Sums of squares for a spin-½ chain with XZX, YXY, YY and Z terms

Each site n ∈ ℤ has a spin ½, with Pauli matrices Xₙ, Yₙ, Zₙ, and

H = Σₙ [−XₙZₙ₊₁Xₙ₊₂ − 0.5 (YₙXₙ₊₁Yₙ₊₂ + Zₙ) + YₙYₙ₊₁].

Bound the ground-state energy per site, e, by writing H as a constant plus squares.

Bounds are rounded outwards (lower ones down, upper ones up), but values after ≈ are rounded to the nearest. Gaps come from the printed numbers.

Term by term, e ≥ −3. Anticommuting terms do better: (−X₁Z₂X₃ − 0.5Y₂X₃Y₄ + Y₃Y₄ − 0.5Z₃)² = 2.5, so e ≥ −√2.5 ≥ −1.582.

A square A†A has a nonnegative mean, and a Pauli string's lies in [−1, 1]. Write ≃ for equality once summed over translates.
A = 3 − Z₂ + 2Y₁Y₂ − Y₁X₂Y₃ − 2X₂Z₃X₄ has A†A = 19 − 6Z₂ + 12Y₁Y₂ − 6Y₁X₂Y₃ − 12X₂Z₃X₄ ≃ 19 − 6Z₁ + 12Y₁Y₂ − 12X₁Z₂X₃ − 6Y₁X₂Y₃.
The summand of H is then ≃ (1/12) A†A − 19/12, so e ≥ −19/12 ≈ −1.5833. That does no better than the anticommuting sets.

Matrix-product states of bond dimension χ give e ≤ −1.336 (χ = 2), −1.375 (χ = 4), −1.380 (χ = 8) and −1.381 (χ = 16 to 32). The best product state found has −1.125, which puts the correlation energy at about 0.256. Gaps to −1.381 below are fractions of that.

A semidefinite program finds the best squares built from all strings, of limited length, in a window of sites, with leftover terms of H bounded by their size:

most factors | most sites spanned | window | strings | e ≥ | gap | time
1 | 1 | 4 | 13 | −2.586 | 471% | 0.01 s
1 | 1 | 12 | 37 | −2.578 | 468% | 0.03 s
2 | 2 | 4 | 40 | −1.598 | 85% | 0.04 s
2 | 2 | 10 | 112 | −1.560 | 70% | 0.4 s
2 | 3 | 6 | 100 | −1.506 | 49% | 0.3 s
3 | 3 | 4 | 112 | −1.527 | 57% | 0.2 s
3 | 3 | 6 | 208 | −1.480 | 39% | 3 s
2 | 3 | 10 | 184 | −1.481 | 39% | 3 s

So −1.480 ≤ e ≤ −1.381. The lower bound comes from the row (3, 3, 6), by a separate certificate that is not printed. The row (2, 3, 6) falls from −1.506 to −1.524 when the squares may not use XₙXₙ₊₁ anywhere, −1.521 without Xₙ, −1.515 without Zₙ, −1.515 without XₙYₙ₊₁, −1.515 without YₙXₙ₊₁, −1.512 without YₙZₙ₊₁, −1.512 without ZₙYₙ₊₁ and −1.511 without ZₙYₙ₊₂. Other strings, which it uses no more than these, were not tested.

uncertified mean | best row's optimum | trial state
XₙZₙ₊₁Xₙ₊₂ | 0.661 | 0.614
YₙXₙ₊₁Yₙ₊₂ | 0.107 | 0.097
YₙYₙ₊₁ | −0.685 | −0.575
Zₙ | 0.160 | 0.288